Weighted Anderson clusters for the spin-(½, 3/2, 3/2) Heisenberg diamond chain with bonds between its nodes

Each cell n ∈ ℤ has spins aₙ, bₙ and cₙ of lengths ½, 3/2 and 3/2 (ħ = 1), and

H = Σₙ [aₙ·bₙ + aₙ·cₙ + bₙ·aₙ₊₁ + cₙ·aₙ₊₁ + 2 bₙ·cₙ + aₙ·aₙ₊₁].

Bound the ground-state energy per cell, e, by sharing each coupling among its copies in a finite cluster, equally and then optimally.

Gaps come from the printed, rounded bounds.

If the translates of K add up to H, then e is at least K's lowest level. All bounds are verified and rounded outwards. On the consecutive sites a₁, b₁, c₁, a₂, b₂ (written a₁…b₂), equal shares give

K = (1/2) (a₁·b₁ + a₂·b₂) + a₁·c₁ + b₁·a₂ + c₁·a₂ + 2 b₁·c₁ + a₁·a₂.

The lowest sectors of K begin at −8.041 for total spin ½ (8 multiplets), −8.653 for 3/2 (13), −7.041 for 5/2 (12) and −4.073 for 7/2 (8). So e ≥ −8.653.

The lowest multiplet has ⟨a₁·b₁⟩ = 0.54 and ⟨a₂·b₂⟩ = −0.86. To first order, moving part of a positive coupling to a copy with a higher mean raises the level. Optimizing and rounding gives

K = a₁·b₁ + a₁·c₁ + b₁·a₂ + c₁·a₂ + 2 b₁·c₁ + a₁·a₂.

The lowest sectors of K begin at −7.25 for total spin ½, −8.25 for 3/2, −7.25 for 5/2 and −4.25 for 7/2. So e ≥ −8.25. These shares leave b₂ out altogether.

Matrix-product states of bond dimension χ give e ≤ −6.667 (χ = 2), −7.74999 (χ = 4), −7.927 (χ = 8), −7.941 (χ = 16), −7.942 (χ = 32) and −7.943 (χ = 48). For 7 of the 11 clusters tried, picked by their results, the table has the lower bound with equal shares, that level's total spin, and the bound with optimized shares. A gap is the distance to −7.943 as a fraction of |e| ≈ 7.943.

cluster | spins | states | equal shares | total spin | gap | optimized | gap | time
a₁…a₂ | 4 | 64 | −8.25 | 0 | 3.9% | −8.25 | 3.9% | 0.02 s
a₁…b₂ | 5 | 256 | −8.653 | 3/2 | 8.9% | −8.25 | 3.9% | 0.03 s
a₁…c₂ | 6 | 1024 | −8.25001 | 0 | 3.9% | −8.25001 | 3.9% | 0.02 s
a₁…a₃ | 7 | 2048 | −8.00001 | ½ | 0.72% | −8.00001 | 0.72% | 0.04 s
b₁…b₃ | 7 | 4096 | −8.766 | 3/2 | 10% | −8.25001 | 3.9% | 0.2 s
c₁…c₃ | 7 | 4096 | −8.766 | 3/2 | 10% | −8.25001 | 3.9% | 0.2 s
a₁…b₃ | 8 | 8192 | −8.419 | 1 | 6.0% | −8.00001 | 0.72% | 0.4 s

So −8.00001 ≤ e ≤ −7.943. The lower bound comes from the row a₁…a₃, whose shares are listed below. The cluster b₁…b₃, which cuts a₁·b₁, a₁·c₁, a₁·a₂ on the left and a₃·c₃, b₃·a₄, b₃·c₃, a₃·a₄ on the right, leaves an optimized gap of 0.30701, which is 5.4 times the 0.05701 of a₁…a₃, which cuts b₀·a₁, c₀·a₁, a₀·a₁ on the left and a₃·b₃, a₃·c₃, a₃·a₄ on the right.

On a₁…a₃, the rounded shares below, listed from left to right, prove e ≥ −8.00001. At the optimum, some state of the lowest level gives all copies of a term one mean. The means are uncertified.

term | copies' means at equal shares | new shares | common mean at the optimum | trial state
aₙ·bₙ | 0.00, 0.00 | 0.5, 0.5 | 0.000 | 0.000
aₙ·cₙ | 0.00, 0.00 | 0.5, 0.5 | 0.000 | 0.000
bₙ·aₙ₊₁ | 0.00, 0.00 | 0.5, 0.5 | 0.000 | 0.000
cₙ·aₙ₊₁ | 0.00, 0.00 | 0.5, 0.5 | 0.000 | 0.000
bₙ·cₙ | −3.75, −3.75 | 1, 1 | −3.750 | −3.750
aₙ·aₙ₊₁ | −0.50, −0.50 | 0.5, 0.5 | −0.500 | −0.443

With coupling J on aₙ·bₙ, aₙ·cₙ, bₙ·aₙ₊₁, cₙ·aₙ₊₁ and aₙ·aₙ₊₁, the cluster a₁…b₂ has these rounded best shares. The upper bounds use χ ≤ 16.

J | equal-share bound | shares of aₙ·bₙ | e ≥ | e ≤
0.25 | −7.755 | 0.25, 0 | −7.6875 | −7.610
0.5 | −8.029 | 0.5, 0 | −7.875 | −7.720
1.5 | −9.392 | 1.5, 0 | −8.625 | −8.161
2 | −10.225 | 2, 0 | −9 | −8.382